5 to 11 fermions held together by a power-law potential in one dimension

N identical fermions move in the one-dimensional continuum at zero total momentum, with H = Σpᵢ²/2m + Σv(rᵢⱼ) over all pairs and v(r) = √r. Units are ħ = m = 1. They have two spin states. Bound the bottom E of the spectrum when these hold 3 + 2, 5 + 4, 5 + 5 or 6 + 5 particles.

Bounds are rounded outwards (lower ones down, upper ones up), with each boson energy in the summary rounded up. Gaps come from the printed numbers.

Pairs. At zero total momentum H is the sum over pairs of ap² + v with a = 2/N (Hall–Post), so an even pair is above that operator's lowest even level, and an odd pair above its lowest odd one. Even pairs outnumber odd ones by at most Σ(column − row) over the Young diagram whose columns are the spin populations.
Stars. H is also half the sum, over each choice of a central particle, of the others moving independently around it in ap² + v with a = 1/(N − 1) (Lévy-Leblond). They must fill its levels by Pauli's rule. Let Fₙ be the sum of the lowest n, and F′ₙ the same for particles that must vanish at the centre, which see each odd level twice. A spin state with n particles then contributes [(N − n)Fₙ + nF′ₙ₋₁]/2.
Upper bounds come from determinants of oscillator orbitals, the lowest being exp(−r²/2s). With Q quanta, their internal kinetic energy is (Q + (1/2)(N − 1))/2s, and their potential energy is a sum of Talmi integrals Iₖ, the means of v in the densities r²ᵏ exp(−r²/2s). As v is concave in r², any tangent α + λr² lies above it, and that solvable problem bounds E from the same side (envelope theory).

N = 3 + 2. At a = 2/5 the even and odd levels are at least 0.882 and 1.526. The diagram gives −2, so at least 6 of the 10 pairs are odd, and E ≥ 4 × 0.882 + 6 × 1.526 ≥ 12.68. At a = 1/4 the lowest states are at or above 0.803, 1.389, 1.674 and 1.933, so E ≥ F₃ + 1.5 F′₂ + 1.5 F₂ + F′₁ = 1 × 3.866 + 1.5 × 2.778 + 1.5 × 2.192 + 1 × 1.389 ≥ 12.71. The determinant has Q = 4 and ⟨H⟩ = 3/s + (57/16)I₀ + (91/16)I₁ − (33/16)I₂ + (45/16)I₃. At s = 1.04, I₀, I₁, … ≈ 0.830280, 1.24542, 1.45299, 1.59829, so ⟨H⟩ ≈ 2.885 + 11.540 and E ≤ 14.43. The tangent at r = 1.67 has α ≈ 0.9692 and λ ≈ 0.1158, so E ≤ 10α + 6√(10λ) ≤ 16.15.

N = 5 + 4. At a = 2/9 the even and odd levels are at least 0.784 and 1.357. The diagram gives −12, so at least 24 of the 36 pairs are odd, and E ≥ 12 × 0.784 + 24 × 1.357 ≥ 41.97. At a = 1/8 the lowest states are at or above 0.699, 1.209, 1.458, 1.682, 1.850 and 2.013, so E ≥ 2 F₅ + 2.5 F′₄ + 2.5 F₄ + 2 F′₃ = 2 × 6.898 + 2.5 × 5.782 + 2.5 × 5.048 + 2 × 4.100 ≥ 49.07. The determinant has Q = 16 and ⟨H⟩ ≈ 10/s + 46.454 s^(1/4). At s = 0.887, ⟨H⟩ ≈ 11.274 + 45.082 and E ≤ 56.36. The tangent at r = 1.98 has α ≈ 1.055344 and λ ≈ 0.08973094, so E ≤ 36α + 20√(18λ) ≤ 63.42.

N = 5 + 5. At a = 1/5 the even and odd levels are at least 0.767 and 1.328. The diagram gives −15, so at least 30 of the 45 pairs are odd, and E ≥ 15 × 0.767 + 30 × 1.328 ≥ 51.34. At a = 1/9 the lowest states are at or above 0.682, 1.181, 1.424, 1.643, 1.807 and 1.966, so E ≥ 5 F₅ + 5 F′₄ = 5 × 6.737 + 5 × 5.648 ≥ 61.92. The determinant has Q = 20 and ⟨H⟩ ≈ 12.25/s + 59.224 s^(1/4). At s = 0.859, ⟨H⟩ ≈ 14.26 + 57.02 and E ≤ 71.28. The tangent at r = 2.04 has α ≈ 1.0712 and λ ≈ 0.085801, so E ≤ 45α + 24.5√(20λ) ≤ 80.30.

N = 6 + 5. At a = 2/11 the even and odd levels are at least 0.753 and 1.303. The diagram gives −20, so on average at least 37.5 of the 55 pairs are odd, and E ≥ 17.5 × 0.753 + 37.5 × 1.303 ≥ 62.04. At a = 1/10 the lowest states are at or above 0.668, 1.156, 1.394, 1.609, 1.770, 1.925 and 2.052, so E ≥ 2.5 F₆ + 3 F′₅ + 3 F₅ + 2.5 F′₄ = 2.5 × 8.522 + 3 × 7.455 + 3 × 6.597 + 2.5 × 5.530 ≥ 77.28. The determinant has Q = 25 and ⟨H⟩ ≈ 15/s + 74.055 s^(1/4). At s = 0.845, ⟨H⟩ ≈ 17.751 + 71.002 and E ≤ 88.76. The tangent at r = 2.12 has α ≈ 1.092 and λ ≈ 0.08099, so E ≤ 55α + 30√(22λ) ≤ 100.11.

Summary. The first bound puts every pair in the even level. The gap is between the best lower bound and the upper one, relative to the trial state's kinetic energy.
N | no Pauli rule | parity | stars | upper bound | gap
3 + 2 | 8.82 | 12.68 | 12.71 | 14.43 | 60% (stars)
5 + 4 | 28.22 | 41.97 | 49.07 | 56.36 | 65% (stars)
5 + 5 | 34.51 | 51.34 | 61.92 | 71.28 | 66% (stars)
6 + 5 | 41.41 | 62.04 | 77.28 | 88.76 | 65% (stars)
Subtracting the energy of a Gaussian state of as many bosons proves that antisymmetry costs at least 12.71 − 8.90 = 3.81 for N = 5, 49.07 − 28.49 = 20.58 for N = 9, 61.92 − 34.86 = 27.06 for N = 10 and 77.28 − 41.80 = 35.48 for N = 11.